Gap of a frustration-free condensate with 3 modes

N bosons with annihilators a, b, c have the Hamiltonian H/N, where H = 3B₁†B₁ + B₂†B₂ + 3B₃†B₃ + 2B₄†B₄ + 2B₅†B₅ + 2B₆†B₆ and
B₁ = a² − 2ab
B₂ = a² − 4bc
B₃ = ab − ac
B₄ = ac − 2c²
B₅ = b² − c²
B₆ = bc − c²
Bound the least nonzero level Δ as N → ∞.

All bounds are rounded outwards (lower ones down, upper ones up). The percentage width comes from the printed bounds.

H is a sum of positive terms hᵢⱼ, one for each pair of particles. On monomials in the creation operators it acts by differentiation, and is an integer matrix. Two particles: H = [[8,−6,0,0,−4,0], [−12,15,−3,0,0,0], [0,−3,5,0,0,−8], [0,0,0,4,0,−4], [−8,0,0,0,18,−4], [0,0,−4,−4,−2,24]] on a²,ab,ac,b²,bc,c². So a pair term has norm at most 27.198.

Upper bounds. A condensate φ on which every B vanishes has zero energy. Move one boson to an eigenvector of the weighted sum of ∇B∇Bᵀ/|φ|². That state is an eigenstate of H/N up to an error of order 1/√N, so each nonzero eigenvalue x is at least Δ. For example, by amplitudes a:b:c,
2:1:1 has [[15,−20,−10], [−20,43,−3], [−10,−3,23]]/3, x(3x² − 81x + 490) = 0, so Δ ≤ (81 − √681)/6 ≤ 9.1507.

Lower bounds. H² sums products of pair terms that coincide (≥ 0), share one particle (T) or are disjoint (R ≥ 0). If T + tR ≥ κH for n particles and some fixed t, averaging over the n-subsets of N particles gives T + tR(n − 3)/(N − 3) ≥ κH(N − 2)/(n − 2). For large N the left side is at most H², so Δ ≥ κ/(n − 2). For n = 3, κ is the least generalized eigenvalue away from the zero mode. On the class of connected states on which H acts:
a³,a²b,a²c,ab²,abc,ac²,b³,b²c,bc²,c³: H = [[24,−12,0,0,−4,0,0,0,0,0], [−36,38,−6,−12,0,0,0,−8,0,0], [0,−6,18,0,−6,−8,0,0,−8,0], [0,−12,0,34,−3,−4,0,0,0,0], [−24,0,−12,−6,38,−10,0,0,−8,0], [0,0,−8,−4,−5,34,0,0,0,−24], [0,0,0,0,0,0,12,0,−4,0], [0,−8,0,0,0,0,0,40,−4,−12], [0,0,−8,0,−4,0,−12,−4,60,−12], [0,0,0,0,0,−8,0,−4,−4,72]], T = [[600,−468,84,168,−144,24,0,96,32,0], [−1404,1340,−216,−588,150,72,0,−416,64,96], [252,−216,260,108,−142,−160,96,80,−368,240], [504,−588,108,690,−144,−130,0,0,0,96], [−864,300,−284,−288,976,−312,0,0,−552,264], [72,72,−160,−130,−156,714,0,64,168,−1848], [0,0,32,0,0,0,96,0,−176,48], [288,−416,80,0,0,64,0,968,−200,−960], [96,64,−368,0,−276,168,−528,−200,2448,−1032], [0,32,80,32,44,−616,48,−320,−344,3576]], κ = 2.4897
So Δ ≥ 2.48.

Lower bounds on Δ as n grows. Knabe's version uses only the n-particle gap ε and the pair term's norm, and the other columns are κ/(n − 2):
n | largest matrix | gap ε of H ≥ | Knabe (ε − 27.198)/(n − 2) | t = 0 | t = 1 | t = 100 | seconds
3 | 10 | 10.73 | none | 2.48 | 2.48 | 2.48 | 0.02
4 | 15 | 22.27 | none | 4.02 | 5.30 | 8.99 | 0.03
5 | 21 | 32 | 1.60 | 4.94 | 6.43 | 9.083 | 0.03
7 | 36 | 50.52 | 4.6644 | 5.83 | 7.42 | 9.118 | 0.03
10 | 66 | 78.12 | 6.36 | 6.46 | 8.03 | 9.132 | 0.05
15 | 136 | 123.9 | 7.43 | 6.94 | 8.44 | 9.140 | 0.09
25 | 351 | 215.5 | 8.18 | 7.34 | 8.74 | 9.1449 | 0.7

So 9.1449 ≤ Δ ≤ 9.1507, a width of 0.063% of the upper bound. A worst state (uncertified) at n = 25, t = 100 has mean composition 65:16:19%, against 67:17:17% (100% in all before rounding) for the best condensate above.